Delsarte–Yudin and Cohn–Woo three-point bounds for 63 particles on the sphere S¹⁰ with the Yukawa repulsion exp(−3r)/r

N = 63 classical particles lie on the unit sphere in ℝ¹¹, and r is the chord between two. The energy E sums exp(−3r)/r over all 1953 pairs, and E₀ is its minimum.

Bounds are rounded outwards (lower ones down, upper ones up). The percentages that pairs and triples leave or close come from the printed bounds.

Write exp(−3r)/r as f(t), with t = x·y = 1 − r²/2. The zonal polynomials of S¹⁰ are P₁ = t, P₂ = (11t² − 1)/10, P₃ = (13t³ − 3t)/10, P₄ = (65t⁴ − 26t² + 1)/40, … By the addition theorem, each structure factor S_k = 1 + (2/63) Σ_pairs P_k(t) is a sum of squares. For h = Σ c_k P_k,
E = 1984.5 c₀ − 31.5 h(1) + Σ_pairs (f − h) + 31.5 Σ_(k≥1) c_k S_k,
so E₀ ≥ 1984.5 c₀ − 31.5 h(1) if h ≤ f and c₁, c₂, … ≥ 0.

Where should h touch f? The uniform moments are ⟨t^j⟩ = 0, 1/11, 0, 3/143, … If S₁ to S_m vanished, a particle's 62 partners would have Σ t^j = 63⟨t^j⟩ − 1 = −1, 52/11, −1, 46/143, … up to j = m. Rule m, the Gauss or Radau quadrature for these sums, puts w partners at each root t of a polynomial. As f's derivatives are nonnegative, its Hermite interpolant there is an h ≤ f. Each has c_k ≥ 0, and proves E₀ ≥ 31.5 Σ w f. The last column is the rule's own 1 + Σ w P_(m+1)(t), which no real configuration can make negative. All entries are calculated from the unrounded t and w.
m | polynomial | t (w) | f(t) | lower bound | S_(m+1)
1 | 62t + 1 | −0.016 (62) | 0.009742 | 19.02 | −5.2
2 | (t + 1)(671t − 41) | −1 (4.51), 0.061 (57.49) | 0.001239, 0.01196 | 21.83 | −4.5
3 | 561t² + 110t − 41 | −0.386 (22.17), 0.190 (39.83) | 0.004072, 0.01723 | 24.463 | 0.36
At m = 4 the rule needs w = −0.45 at t = −1. Rule 3 has S₅ = 1.7, S₆ = 1.3, S₇ = 0.61, S₈ = 0.89, S₉ = 1.2, and nothing negative up to k = 16, so by duality those degrees add nothing.

For an explicit h of degree 3, round the nodes to −0.4, −0.4, 0.2, 0.2 (doubled where h is tangent). Calculated unrounded and shown to 6 decimals, f's divided differences are
order 0: 0.003947, 0.003947, 0.017779, 0.017779
order 1: 0.008486, 0.023053, 0.053279
order 2: 0.024278, 0.050376
order 3: 0.043496
h = 0.003947 + 0.008486(t + 0.4) + 0.024278(t + 0.4)² + 0.043496(t + 0.4)²(t − 0.2)
= 0.009834 + 0.027909t + 0.050376t² + 0.043496t³
= 0.014414 + 0.037946 P₁ + 0.045796 P₂ + 0.033458 P₃.
Here f − h = (t + 0.4)²(t − 0.2)² f⁽⁴⁾(ξ)/24 ≥ 0, h(1) = 0.131614 and E₀ ≥ 24.45.

Could real particles follow rule 3? Call its shells A, B. The polynomials ℓ_a = Σ ℓ_ak P_k that are 1 on shell a and 0 on the others are 0.3295 − 1.7387 P₁, 0.6705 + 1.7387 P₁. Sums of their products would be uniform averages, so a pair in shell c, at t, would carry 63 Σ ℓ_ak ℓ_bk P_k(t)/n_k − ℓ_a(1)δ_bc − ℓ_b(1)δ_ac triangles with the other sides a and b, where n_k = 1, 11 counts harmonics. The table uses the unrounded t and ℓ.
ab on c | Gram determinant | count
AA on A | 0.439 | 2.983
AB on A | 0.723 | 18.187
BB on A | 0.752 | 21.643
AA on B | 0.723 | 10.123
AB on B | 0.752 | 12.047
BB on B | 0.906 | 26.783
The counts aren't all integers. About one particle, each of its B partners would see others at azimuthal cosines −0.437 (×12.047), 0.159 (×26.783), so (from the unrounded values) their structure factors on S⁹ would start 0, 0, 0.14, 0.78, 1.69, 1.08.

For three distinct particles x, y, z let u = x·y, v = x·z, p = y·z − uv and q = (1 − u²)(1 − v²). The zonal polynomials of the azimuths about x become Q₀ = 1, Q₁ = p, Q₂ = (10p² − q)/9, Q₃ = (4p³ − pq)/3, Q₄ = (56p⁴ − 24p²q + q²)/33, Q₅ = (224p⁵ − 140p³q + 15pq²)/99, … Averaged over triples, M_k[i, j] = 61⟨u^i v^j Q_k⟩ + ⟨u^(i+j) (1 − u²)^k⟩ is positive semidefinite, by the same addition theorem, and the Gram determinant requires q ≥ p². A semidefinite program adds this up to total degree D, and interval arithmetic verifies its bound.
D | moments | nearest shells t (w) with w > 0.06, uncertified | lower bound | seconds
6 | 22 | −0.39 (22.2), 0.19 (39.8) | no gain | 0.3
8 | 40 | −0.39 (22.2), 0.19 (39.8) | no gain | 0.4
10 | 66 | −0.39 (22.2), 0.19 (39.8) | no gain | 0.8
12 | 101 | −0.39 (22.2), 0.19 (39.8) | no gain | 1.9

The best of 1000 numerical descents has, numerically, 5 kinds of site (27 + 18 + 9 + 6 + 3), with t from −0.507 to 0.296. Its verified energy gives 24.463 ≤ E₀ ≤ 24.625. Random positions average 32.043, so the correlation energy (the amount that the upper bound saves) is 7.418. Pairs alone leave 2.2% of the correlation energy. Triples close 0% of that at D = 6, 0% at D = 8, 0% at D = 10 and 0% at D = 12, leaving 2.2%.